Cluster expansion of a lattice gas on the square-kagome lattice: how to share the energy among clusters

The infinite square-kagome lattice has sites (−1,−1), (1,−1), (−1,1), (1,1) of type A and (3,0), (0,3) of type B, repeated with periods (6,0) and (0,6), with metric R² = x² + y². Each site has an occupation n = 0 or 1, and H = Σ V nᵢnⱼ + Σ W nᵢnⱼnₖ − Σ μ nᵢ, counting each pair once, with couplings labelled by symmetry class. W₁ acts on every image of the triangle (1,−1), (3,0), (1,1) (2/3 per site). W₂ acts on every image of the right triangle (1,−1), (−1,1), (1,1) (2/3 per site).

class | R² | example | pairs per site
1 | 4 | (−1,1) to (1,1), A–A | 2/3
2 | 5 | (1,1) to (3,0), A–B | 4/3

Bound the ground-state energy per site, E₀, for (V₁, V₂, W₁, W₂, μ) = (3, 1, −2, 1, 2), (5, 2, −1, 1, 9) and (3, −1, −1, 1, 4).

With spatial averages θ = ⟨n⟩, P = ⟨nᵢnⱼ⟩ and T = ⟨nᵢnⱼnₖ⟩, the energy per site is E = (2/3)V₁P₁ + (4/3)V₂P₂ + (2/3)W₁T₁ + (2/3)W₂T₂ − (2/3)μθ_A − (1/3)μθ_B. If a cluster's energy ε averages to E over its symmetry images, then E₀ ≥ min ε. Equal shares divide each coefficient by the number of such terms in the cluster. Optimized shares, from a linear program, move weight between terms that are congruent under the lattice's symmetries. Consistent marginals also allow differences of congruent products that are not in H, which average to zero too. Every bound is checked exactly on all states. The clusters need not be nested, and a site's letter also stands for its value.

sites | cluster | terms in θ_A, θ_B, P₁, P₂, T₁, T₂ | states up to symmetry
6 | a (−1,−1), b (1,−1), c (−3,0), d (3,0), e (−1,1), f (1,1) | 4, 2, 4, 4, 2, 4 | 24
8 | a (0,−3), b (−1,−1), c (1,−1), d (−3,0), e (3,0), f (−1,1), g (1,1), k (0,3) | 4, 4, 4, 8, 4, 4 | 51
9 | a (−1,−1), b (1,−1), c (5,−1), d (7,−1), e (3,0), f (−1,1), g (1,1), k (5,1), l (7,1) | 8, 1, 8, 4, 2, 8 | 152
11 | a (−1,−1), b (1,−1), c (5,−1), d (7,−1), e (−3,0), f (3,0), g (9,0), k (−1,1), l (1,1), m (5,1), o (7,1) | 8, 3, 8, 8, 4, 8 | 576

The 6-site cluster can be checked by hand. The table below lists its states up to symmetry, with their sums of the terms in θ_A, θ_B, P₁, P₂, T₁, T₂, and their energies.
For (3, 1, −2, 1, 2), equal shares for (θ_A, θ_B, P₁, P₂, T₁, T₂) are (−1/3, −1/3, 1/2, 1/3, −2/3, 1/6), which gives ε₁ ≥ −5/6. Adding −(1/6)(ab + ef) + (1/6)(ae + bf), which averages to 0, gives ε₁′ ≥ −2/3.
For (5, 2, −1, 1, 9), equal shares are (−3/2, −3/2, 5/6, 2/3, −1/3, 1/6), which gives ε₂ ≥ −14/3.
For (3, −1, −1, 1, 4), equal shares are (−2/3, −2/3, 1/2, −1/3, −1/3, 1/6), which gives ε₃ ≥ −7/2.

abcdef | sums of its terms | 6ε₁ | 6ε₁′ | 6ε₂ | 6ε₃
000000 | 0, 0, 0, 0, 0, 0 | 0 | 0 | 0 | 0
000001 | 1, 0, 0, 0, 0, 0 | −2 | −2 | −9 | −4
000011 | 2, 0, 1, 0, 0, 0 | −1 | −2 | −13 | −5
000100 | 0, 1, 0, 0, 0, 0 | −2 | −2 | −9 | −4
000101 | 1, 1, 0, 1, 0, 0 | −2 | −2 | −14 | −10
000110 | 1, 1, 0, 0, 0, 0 | −4 | −4 | −18 | −8
000111 | 2, 1, 1, 1, 0, 0 | −1 | −2 | −18 | −11
001100 | 0, 2, 0, 0, 0, 0 | −4 | −4 | −18 | −8
001101 | 1, 2, 0, 1, 0, 0 | −4 | −4 | −23 | −14
001111 | 2, 2, 1, 2, 0, 0 | −1 | −2 | −23 | −17
010001 | 2, 0, 1, 0, 0, 0 | −1 | 0 | −13 | −5
010010 | 2, 0, 0, 0, 0, 0 | −4 | −4 | −18 | −8
010011 | 3, 0, 2, 0, 0, 1 | 1 | 1 | −16 | −5
010101 | 2, 1, 1, 2, 1, 0 | −3 | −2 | −16 | −15
010110 | 2, 1, 0, 1, 0, 0 | −4 | −4 | −23 | −14
010111 | 3, 1, 2, 2, 1, 1 | −1 | −1 | −19 | −15
011001 | 2, 1, 1, 0, 0, 0 | −3 | −2 | −22 | −9
011011 | 3, 1, 2, 1, 0, 1 | 1 | 1 | −21 | −11
011101 | 2, 2, 1, 2, 1, 0 | −5 | −4 | −25 | −19
011110 | 2, 2, 0, 2, 0, 0 | −4 | −4 | −28 | −20
011111 | 3, 2, 2, 3, 1, 1 | −1 | −1 | −24 | −21
110011 | 4, 0, 4, 0, 0, 4 | 8 | 8 | −12 | 0
110111 | 4, 1, 4, 2, 1, 4 | 6 | 6 | −15 | −10
111111 | 4, 2, 4, 4, 2, 4 | 4 | 4 | −18 | −20

For (3, 1, −2, 1, 2), take particles only where x + y ≡ 1, 2 mod 3 (6-site cell). Its moments (θ_A, θ_B, P₁, P₂, T₁, T₂) are (1/2, 0, 0, 0, 0, 0), so E₀ ≤ −2/3. The table gives a lowest state of each cluster under equal shares, and its lower bounds. Gaps, in brackets, are relative to the ordering energy (a uniformly random configuration’s energy minus this one’s), −1/4 + 2/3 = 5/12. Consistent marginals gain nothing over optimized shares on these clusters. An entry “same” repeats the bound to its left.

sites | lowest state | equal | optimized
6 | 011101 | −5/6 (40%) | −2/3
8 | 00100100 | −2/3 | same
9 | 000011001 | −1 (80%) | −2/3
11 | 01011110101 | −5/6 (40%) | −2/3

So E₀ = −2/3. On 6 sites equal shares pick 011101, which, averaged over the cluster's symmetries, gives ⟨ae⟩ = 1/2 but ⟨ab⟩ = 0, although these are congruent.

For (5, 2, −1, 1, 9), take vacancies only where x − y ≡ 1, 2 mod 3 (6-site cell). Its moments are (1/2, 1, 0, 1/2, 0, 0), so E₀ ≤ −14/3. Gaps, in brackets, are relative to the ordering energy, −3 + 14/3 = 5/3. Consistent marginals gain nothing over optimized shares on these clusters.

sites | lowest state | equal | optimized
6 | 011110 | −14/3 | same
8 | 10111101 | −14/3 | same
9 | 100111001 | −31/6 (30%) | −14/3
11 | 01011111010 | −14/3 | same

So E₀ = −14/3. On 9 sites equal shares pick 100111001, which gives ⟨af⟩ = 1 but ⟨ab⟩ = 0.

For (3, −1, −1, 1, 4), take vacancies only where x − y ≡ 1 mod 3 (6-site cell). Its moments are (3/4, 1, 1/2, 3/4, 1/2, 1/4), so E₀ ≤ −7/2. Gaps, in brackets, are relative to the ordering energy, −11/6 + 7/2 = 5/3. Consistent marginals gain nothing over optimized shares on these clusters.

sites | lowest state | equal | optimized
6 | 011111 | −7/2 | same
8 | 10111111 | −7/2 | same
9 | 011010110 | −25/6 (40%) | −7/2
11 | 01011111111 | −7/2 | same

So E₀ = −7/2. On 9 sites equal shares pick 011010110, which gives ⟨bg⟩ = 1 but ⟨ab⟩ = 0.

The linear programs for the two largest clusters took 0.07 s on 9 sites and 0.2 s on 11 sites.